Two strictly correlated electrons in a double dot

In the continuous plane, the density ρ is a sum of normalized Gaussians ∝ exp(−a|r − R|²) with centres R on the z axis: weight 1.75 with a = 1 at z = 0 and weight 0.25 with a = 4 at z = 2.5. At distance d the two electrons repel with 1/d. V is the least mean repulsion of any plan, a joint distribution of their positions with density ρ.

Bounds on V are rounded outwards (lower ones down, upper ones up). Percentages come from the printed numbers.

Let s be the distance from the z axis. Each electron has ⟨z⟩ = 0.312, a variance of 1.14 in z, and ⟨s²⟩ = 0.453. The mean d² is at most 4(1.14 + 0.453), which would need a fixed centre of mass. As 1/d is falling and convex in d², V ≥ 0.396, which misses by 17% of V (in percentages, the best upper bound below stands for V). Independent electrons would repel by 1.09 (uncertified).

Putting them on opposite sides of the axis keeps ρ and maximizes d² = (z − z′)² + (s + s′)², which leaves a transport problem in the half-plane of (z, s). On a mesh, a plan that pairs cells gives an upper bound. A bilinear Kantorovich potential with u(r) + u(r′) ≤ 1/d everywhere gives V ≥ ∫ρu. Both allow for the curvature of 1/d, at most 2/d³, inside the cells, and for the density beyond the mesh.
cells | V ≥ | V ≤ | gap/V | time
18×6 | 0.421 | 0.488 | 14% | 0.2 s
30×10 | 0.4660 | 0.4801 | 3.0% | 0.3 s
48×16 | 0.4740 | 0.4782 | 0.88% | 2 s
72×24 | 0.47592 | 0.47750 | 0.33% | 16 s
108×36 | 0.47657 | 0.47722 | 0.14% | 190 s

Moving the dots, with their shapes fixed (72×24 cells):
centres | V ≥ | V ≤
0, 0.625 | 0.5830 | 0.5855
0, 1.25 | 0.5392 | 0.5415
0, 3.75 | 0.4458 | 0.4475

The rest is uncertified, from the finest mesh. For an electron at a given z, the table has the density per unit length, the mean number to its left, its partner's mean position and distance, u on and off the axis, and half the Hartree potential on the axis, which an independent partner would give. Only the potentials' slopes are comparable.
z | per length | number to the left | partner's z | distance | u, s = 0 | u, s = 0.5 | ½v_H
−1 | 0.36 | 0.14 | 0.6 | 1.9 | 0.230 | 0.197 | 1.04
−0.5 | 0.77 | 0.42 | 1.1 | 2.1 | 0.356 | 0.319 | 1.42
0 | 0.99 | 0.88 | 1.2 | 2.3 | 0.426 | 0.389 | 1.60
0.5 | 0.77 | 1.33 | −0.8 | 1.9 | 0.409 | 0.347 | 1.44
1 | 0.36 | 1.61 | −0.6 | 1.9 | 0.267 | 0.231 | 1.09
1.5 | 0.11 | 1.72 | −0.5 | 2.2 | 0.138 | 0.117 | 0.81
2 | 0.12 | 1.77 | −0.4 | 2.5 | 0.044 | 0.030 | 0.76
2.5 | 0.28 | 1.87 | −0.1 | 2.7 | −0.029 | −0.040 | 0.81

The plan has a correlation coefficient of −0.41 along the axis and −0.71 across it. Its mean d² is 4.742, against the limit of 6.37, and d has mean 2.148 and spread 0.36. With 1.68 electrons below z = 1.25, both lie on one side of it with probability 0.68; the least possible is 0.68, and independence gives 0.73.